Bounds on the charge gap of triafulvalene in the Hubbard model

The molecule is C₆H₄, with the SMILES C1=CC1=C1C=C1. Its six carbons, numbered in that order, have one π orbital each, and the seven bonds are 1–2–3–4–5–6, 1–3 and 4–6. The Hamiltonian is H = −t Σ hᵢⱼ + U Σ nᵢ↑nᵢ↓, where hᵢⱼ = Σσ (c†ᵢσ cⱼσ + h.c.) hops along a bond. Here t = 1 and U = 8, so energies are in units of t.

E(N) is the lowest energy of this finite lattice model with N π electrons and any spin. We bound Δ = E(7) + E(5) − 2E(6), the model's ionization energy less its electron affinity.

Bounds are rounded outwards (lower ones down, upper ones up). Differences and percentages come from the printed numbers.

The Hückel levels are −2.414, −1.732, 0.414, 1 (twice) and 1.732, so six free electrons close a shell below a gap of 0.586.

energy | N = 5 | N = 6 | N = 7 | second difference
free electrons | −7.878 | −7.464 | −6.464 | 0.586
least interaction energy | 0 | 0 | 8 | 8
best determinant found (upper bounds) | −2.856 | −1.255 | 5.218 | 4.872
Lanczos vector (upper bounds) | −4.050 | −1.911 | 4.625 | 4.397

The Lanczos vectors have spins 1/2, 0 and 3/2. To prove Δ > 0, lower bounds on E(5) and E(7) must add up to more than 2×(−1.911) = −3.822. For each N we minimize ⟨H⟩ over moments for which ⟨A†B⟩ is a positive semidefinite matrix and ⟨A†(Σnᵢ − N)⟩ = 0, averaging over the eight permutations of the atoms that preserve H, and verify the dual solution in interval arithmetic. For N = 5 and 7 every multiplet has a member with total Sᶻ = ½, so that is fixed too. Operators that lead to an impossible sector are set to annihilate the state. Rung 0 draws A and B from 1, cᵢσ, nᵢ, nᵢ↑nᵢ↓, cᵢ↑cᵢ↓ and the spins Sᵢ, and each later rung adds a family, all together with adjoints, spin-rotated images and i ↔ j.

rung | added | most moments | seconds | E(5) ≥ | E(6) ≥ | E(7) ≥ | Δ ≥ | Δ ≤
0 | – | 62 | 0.2 | −7.879 | −7.124 | 1.535 | −2.522 | 14.823
1 | nᵢ↓cᵢ↑ on the 6 atoms | 86 | 0.2 | −4.669 | −2.911 | 3.178 | 2.331 | 6.397
2 | Sᶻᵢcⱼ↑ + S⁻ᵢcⱼ↓ on the 7 bonds | 165 | 0.5 | −4.211 | −2.077 | 4.229 | 3.840 | 4.729
3 | Sᶻᵢcₖ↑ + S⁻ᵢcₖ↓ on the 4 pairs i, k two bonds apart | 232 | 0.7 | −4.189 | −2.009 | 4.262 | 3.895 | 4.593
4 | c†c and cc on all 15 pairs (the D, Q and G conditions) | 343 | 2.4 | −4.111 | −1.994 | 4.300 | 4.011 | 4.563
5 | nᵢcⱼ↑ on the 7 bonds | 436 | 3.2 | −4.091 | −1.978 | 4.378 | 4.109 | 4.531
6 | three-site density matrices, ρ ⪰ 0 on the 6 connected triples | 587 | 6.5 | −4.061 | −1.917 | 4.510 | 4.271 | 4.409
7 | S⁺ᵢcⱼ↓ on the 7 bonds | 684 | 9.7 | −4.056 | −1.917 | 4.520 | 4.286 | 4.409
8 | the spin-½ parts of c†cc, one factor per atom, on the 6 connected triples | 967 | 27 | −4.053 | −1.913 | 4.548 | 4.317 | 4.401

Rung 1 is the first to prove Δ > 0. By the last, six electrons are favoured over both 5 and 7 for every chemical potential between −1.911 + 4.053 = 2.142 and 4.548 + 1.911 = 6.459. From rung 1 on, the interaction provably widens the free gap of 0.586. Rung 2 shows that the determinants' 4.872 is too high. The last brackets on the three energies are 0.003, 0.002 and 0.077 wide, which makes that on Δ 0.084 wide, or 1.9% of the trial states' |Δ|.

Rung 8 gives these bounds when it is told less about the sector.

rung 8 with | E(5) ≥ | E(6) ≥ | E(7) ≥ | Δ ≥ | Δ ≤
no condition on Sᶻ | −4.079 | −1.913 | 4.528 | 4.271 | 4.401
only ⟨Σnᵢ⟩ = N | −4.079 | −1.913 | 4.523 | 4.266 | 4.401

These are some of the last rung's uncertified moments, with the symmetry-averaged trial states' in brackets.

moment | N = 5 | N = 6 | N = 7
⟨n₁⟩ | 0.854 (0.855) | 0.991 (0.991) | 1.149 (1.152)
⟨n₃⟩ | 0.791 (0.791) | 1.018 (1.019) | 1.202 (1.197)
Σ⟨nᵢ↑nᵢ↓⟩ | 0.169 (0.169) | 0.218 (0.218) | 1.109 (1.107)

For other values of U rung 8 gives:

U | E(5) | E(6) | E(7) | Δ ≥ | trial Δ | Δ ≤
1 | [−6.955, −6.954] | [−6.075, −6.074] | [−4.594, −4.592] | 0.599 | 0.602 | 0.604
2 | [−6.199, −6.198] | [−4.954, −4.952] | [−2.938, −2.926] | 0.767 | 0.780 | 0.784
4 | [−5.126, −5.124] | [−3.387, −3.383] | [−0.150, −0.069] | 1.490 | 1.573 | 1.581
16 | [−3.303, −3.300] | [−0.989, −0.988] | [13.033, 13.086] | 11.706 | 11.762 | 11.764